Ground-state phase diagram of the lattice gas on the centred rectangular lattice

The infinite centred rectangular lattice consists of the integer points (x, y) with x + y even, with metric R² = x² + 2y². Each site has an occupation n = 0 or 1, and H = Σ V nᵢnⱼ + Σ W nᵢnⱼnₖ − Σ μ nᵢ, counting each pair once, with couplings labelled by symmetry class. W acts on every image of the straight row (0,0), (1,1), (2,2) (2 per site).

class | R² | example | pairs per site
1 | 3 | (0,0) to (1,1) | 2

Bound the ground-state energy per site, E₀, for all real V₁, W and μ.

With spatial averages θ = ⟨n⟩, P = ⟨nᵢnⱼ⟩ and T = ⟨nᵢnⱼnₖ⟩, the energy per site is E = −μθ + 2V₁P₁ + 2WT. An inequality that holds in every state of a small cluster can be averaged over all the cluster's symmetry images. That makes it a linear constraint on these moments in any configuration, periodic or not. Below, a, b, c, … are the values on a cluster's sites, in order, and brackets give the classes of their pairs.

On the pair a (0,0), b (1,1) [in class 1], L₁ = ⟨(1−a)(1−b)⟩ = 1 − 2θ + P₁ ≥ 0.
On the straight row a (0,0), b (1,1), c (2,2) [ab, bc in class 1; abc in T], ⟨ab(1−c) + bc(1−a)⟩ = 2P₁ − 2T, so L₂ = P₁ − T ≥ 0.
On the sites of L₂, L₃ = ⟨b(1−a)(1−c)⟩ = θ − 2P₁ + T ≥ 0.

These, with the obvious T ≥ 0, enclose a polytope with 4 vertices. As E is linear, its least value at a vertex bounds E₀ from below.

vertex | k with Lₖ = 0 | θ | P₁ | T | E
I | 1, 2, 3 | 1 | 1 | 1 | 2V₁ + 2W − μ
II | 2, 3 | 0 | 0 | 0 | 0
III | 1, 2 | 1/2 | 0 | 0 | −μ/2
IV | 1, 3 | 2/3 | 1/3 | 0 | (2V₁ − 2μ)/3

Periodic structures realize these:
I: the full lattice.
II: the empty lattice.
III: particles only where x ≡ 0 mod 2 (2-site cell).
IV: vacancies only where y ≡ 0 mod 3 (3-site cell).

As all 4 are realized, the bound is always exact. A realized vertex is a ground state wherever no adjacent vertex (in brackets) is lower:
I: μ ≥ 2V₁ + 2W (II), μ ≥ 4V₁ + 4W (III), μ ≥ 4V₁ + 6W (IV).
II: 2V₁ + 2W ≥ μ (I), μ ≤ 0 (III), V₁ ≥ μ (IV).
III: 4V₁ + 4W ≥ μ (I), μ ≥ 0 (II), 4V₁ ≥ μ (IV).
IV: 4V₁ + 6W ≥ μ (I), μ ≥ V₁ (II), μ ≥ 4V₁ (III).

The last table starts from the box in which each moment has its own range, and admits the Lₖ by cluster size. It counts the region's vertices and those that a structure realizes. The searches whose results were kept took under 0.01 s, with candidate clusters and inequalities already listed.

inequalities | vertices | realized | relative volume
none | 8 | 2 | 36.0
up to 2 sites | 8 | 3 | 27.0
up to 3 sites | 4 | 4 | 1.00